Enclosing the natural occupation numbers of HSiO⁻

HSiO⁻ lies in the yz plane, with z pointing from Si to O and H on the +y side. It has Si–H = 1.65 Å, Si–O = 1.58 Å and ∠HSiO = 108°. Ĥ is the Coulomb Hamiltonian of 12 electrons (12 more are frozen) in 9 orbitals: 6a′² 7a′² 8a′² 9a′² 2a″² 10a′² of Hartree–Fock (RHF) in aug-cc-pVDZ, and the 3 virtual combinations closest to the STO-3G space. Its rounded integrals define a finite-basis problem, not the continuum one. Energies are in mEh, with totals counted from E(RHF) = −364.372 Eh. The Fock levels are 6a′ −1004 (83% on O), 7a′ −398 (47% on Si), 8a′ −280 (57% on O), 9a′ −231 (74% on O), 2a″ −214 (81% on O), 10a′ −88 (58% on Si), 3a″ 413 (81% on Si), 11a′ 635 (65% on Si) and 12a′ 751 (72% on Si). Percentages are uncertified weights of orbitals on atoms and, below, of vectors in excitations i → a of the RHF determinant (only the largest are listed).

ψ is the lowest of 1316 ¹A′ states (in Cs), and n₁ ≥ … ≥ n₉ are the eigenvalues of its spin-summed one-electron density matrix. Given sharp floors L under its energy and β under the next level, bound them from the energies E and occupations of trial states φ: configuration interaction truncated by excitation rank. Bounds are rounded outwards. Widths are taken from the printed bounds; other table entries, intermediate steps and diagnostics use unrounded values.

As an exception, sums of occupations come from their rounded bounds. The margin (±) from Weyl's inequality is rounded up.

The second ¹A′ level (80% 2a″ → 3a″), rounded down, is β = 271. A verified Cholesky factorization of Ĥ − β plus a rank-one term proves that only ψ lies below it (this step needs the whole matrix, and is not timed below). A converged Temple bound gives L ≈ −62.0393. By Eckart, the angle between φ and ψ has sin²θ ≤ (E − L)/(β − L). Half of any orbital's occupation is a probability, sin²α, and no measurement separates two states by more than their angle, so α moves by at most θ. By min–max this holds for each n_k.

CISD lies 4.0019 above L, so θ ≤ arcsin √(4.0019/333.039) ≈ 0.1099. Its n₇ = 0.0391 has α = 0.1403, so ψ's lies between 2 sin²(0.1403 − θ) and 2 sin²(0.1403 + θ), in [0.001, 0.123]. Its n₆ = 1.9711 has α = 1.4503, so ψ's lies between 2 sin²(1.4503 − θ) and 2 sin²(1.4503 + θ), in [1.895, 2]. Weyl's inequality with the trace distance gives only n₇ = 0.0391 ± 0.220, which does not even prove it positive. The last column divides by the uncertified true n₇ = 0.0484.
φ | dimension | ms to find φ | E − L | θ ≤ | true θ (uncertified) | n₆ of φ | of ψ | n₇ of φ | of ψ | width/n₇
RHF | 1 | <0.1 | 62.0 | 0.447 | 0.23 | 2 | [1.627, 2] | 0 | [0, 0.373] | 7.7
CISD | 106 | 2 | 4.00 | 0.110 | 0.045 | 1.9711 | [1.895, 2] | 0.0391 | [0.001, 0.123] | 2.5
CISDT | 396 | 15 | 1.20 | 0.0601 | 0.023 | 1.9649 | [1.926, 1.990] | 0.0459 | [0.016, 0.089] | 1.5
CISDTQ | 891 | 130 | 0.0846 | 0.0160 | 0.0049 | 1.9636 | [1.954, 1.972] | 0.0481 | [0.038, 0.059] | 0.43
CISDTQ5 | 1216 | 350 | 0.00461 | 0.00373 | 0.0011 | 1.9634 | [1.9613, 1.9654] | 0.0484 | [0.0460, 0.0507] | 0.097

With CISDTQ5's θ ≤ 0.00373:
occupation | φ's natural orbital | in φ | α | in ψ
n₁ | 79% 6a′ | 1.9994 | 1.5542 | [1.99917, 1.99967]
n₂ | 60% 9a′ | 1.9928 | 1.5110 | [1.9919, 1.9938]
n₃ | 79% 7a′ | 1.9861 | 1.4874 | [1.9848, 1.9874]
n₄ | 73% 10a′ | 1.9818 | 1.4752 | [1.9803, 1.9832]
n₅ | 33% 9a′ | 1.9772 | 1.4638 | [1.9755, 1.9788]
n₆ | 100% 2a″ | 1.9634 | 1.4350 | [1.9613, 1.9654]
n₇ | 100% 3a″ | 0.0484 | 0.1561 | [0.0460, 0.0507]
n₈ | 60% 12a′ | 0.0276 | 0.1177 | [0.0258, 0.0294]
n₉ | 60% 11a′ | 0.0234 | 0.1083 | [0.0217, 0.0250]

The weak occupations, from n₇ on, add up to [0.093, 0.106], while 12 less the others gives [0.091, 0.108]. Between 0.02 and 1.98, a common rule for choosing active orbitals, lie n₅ to n₉, and provably no others. Lowering L by 0.1 would widen n₇ to [0.038, 0.060], by 1 to [0.020, 0.088] and by 10 to [0, 0.208].

Varying Si–O, with new orbitals, CISDTQ5 gives:
Si–O | E − L | β − L | θ ≤ | n₆ of φ | of ψ | n₇ of φ | of ψ
1.40 Å | 0.00273 | 408 | 0.00259 | 1.9712 (2a″) | [1.9699, 1.9725] | 0.0388 (3a″) | [0.0373, 0.0403]
1.58 Å | 0.00461 | 333 | 0.00373 | 1.9634 (2a″) | [1.9613, 1.9654] | 0.0484 (3a″) | [0.0460, 0.0507]
1.80 Å | 0.00711 | 255 | 0.00529 | 1.9512 (2a″) | [1.9479, 1.9545] | 0.0627 (3a″) | [0.0590, 0.0665]
2.10 Å | 0.0110 | 170 | 0.00806 | 1.9260 (10a′) | [1.919, 1.932] | 0.0846 (3a″) | [0.078, 0.092]
2.50 Å | 0.0247 | 91 | 0.0165 | 1.8440 (10a′) | [1.825, 1.862] | 0.1628 (11a′) | [0.145, 0.182]

So n₇ rises at each step from 1.40 Å to 2.50 Å.